The lowest energy per electron in the attractive Hubbard model on the dimerized chain

Spin-½ electrons move on an infinite one-dimensional lattice with sites A and B in each cell. Each cell's bonds, with the far end's cell offset in brackets, are of two types:
  α (strong): A–B, with t = 1
  β (weak): B–A(1), with t = 0.3
Each site has two bonds.

  H = −Σ_bonds t T_ij + Σ_sites U d_i,

with T_ij = Σ_σ (c†_iσ c_jσ + h.c.), n_i = n_i↑ + n_i↓ and d_i = n_i↑ n_i↓. Here U = −8. What is the least x = x_c for which H + xN ≥ 0 at every electron number N? Then −x_c is the infimum of the energy per electron.

Bounds are rounded outwards (lower ones down, upper ones up), and Lanczos's values of Δ up. Percentages come from the printed bounds.

A lower bound on x_c. A pair of energy Δ shows that x_c ≥ −Δ/2. At wave number k the one-electron levels solve ε² − 1.09 − 0.6 cos k = 0. Apply c†_A↑ c†_A↓ + c†_B↑ c†_B↓, summed over the cells R with phase exp(ikR) at k = 0, to the empty lattice. Lanczos's recursion from this state has the diagonal elements −8, 0, 0, 0, 0 and squared couplings 4.36, 72/109, 10081/2725, 3924/10081. Two vectors give Δ = −4 − √(16 + 4.36) ≤ −8.5122, and further ones −8.5166, −8.5168 and −8.5168.
A larger basis has every configuration, up to translation, that H reaches in a few steps from a pair within one site. With 50 of them, the lowest Δ is about −8.517 at k = 0, −8.514 at π/6, −8.507 at π/3, −8.496 at π/2, −8.485 at 2π/3, −8.476 at 5π/6 and −8.473 at π. At k = 0 the proved bounds are:
steps | configurations | x_c is at least
1 | 6 | 4.2561
2 | 10 | 4.2583
3 | 14 | 4.2584
Going on to 50 configurations adds nothing at this precision.
One electron at k = 0 has energy at most −1.3000, so x_c ≥ 1.3, which is no better.

An upper bound. Spread the terms of one cell of H + xN over equivalent places in a cluster operator h, or in several (I, II, …). The whole is then a positive sum of symmetric copies of these, so if the empty state is lowest in each, it is an exact ground state. The table has the least x for which this was proved, with each type of term's total shared equally and with the shares optimized. In equal sharing, each of several clusters counts once for every symmetric copy that it has per cell. All sites are equivalent. Sites are named by position, so B1 is site B of cell 1.
row | sites | bonds | equal weights | optimized | excess over 4.2584 | seconds
(a) | A0 B0; B0 A1 | 1α; 1β | 4.829 | 4.386 | 3.0% | <0.1
(b) | A0 B0 A1 | 1α 1β | 4.514 | 4.269 | 0.25% | <0.1
(c) | A0 B0 A1 B1 | 2α 1β | 4.289 | 4.261 | 0.061% | <0.1
(d) | A0 B0 A1 B1 A2 | 2α 2β | 4.383 | 4.259 | 0.014% | 0.2
(e) | A0 B0 A1 B1 A2 B2 | 3α 2β | 4.276 | 4.259 | 0.014% | 0.5
(f) | A0 B0 A1 B1 A2 B2 A3 | 3α 3β | 4.341 | 4.259 | 0.014% | 2

Row (a), with sites numbered from 1 as listed, has bonds α 12 in I and β 12 in II. At x = 4.39, take
  h on I = −T_12 − 12.308(d_1 + d_2)/2 + 6.751(n_1 + n_2)/2.
  h on II = −0.3 T_12 − 3.692(d_1 + d_2)/2 + 2.029(n_1 + n_2)/2.
With 1, 2, … electrons the lowest levels are all positive: about 2.38, 0.004, 2.97, 1.19 on I; 0.71, 0.005, 0.90, 0.37 on II. So x_c ≤ 4.39. The table's 4.386 has a separate certificate, not shown, with less rounded coefficients.

Row (b) has bonds α 12, β 23. At x = 4.27, take
  h = −T_12 − 0.3 T_23 − 2.882 d_1 − 13.151 d_2 + 0.033 d_3 + 1.68 n_1 + 6.845 n_2 + 0.015 n_3.
The levels are all positive: about 0.0006, 0.001, 0.03, 0.08, 1.02, 1.08. So x_c ≤ 4.27. The table's 4.269 has a separate certificate.

Rows (d), (e) and (f) tie for best, and equal weights reach only 4.276. Result: 4.2584 ≤ x_c ≤ 4.259. So no larger complex can lie more than 0.0006 per electron below the best of the trial states. The upper bound comes from row (d), by a separate certificate that is not shown.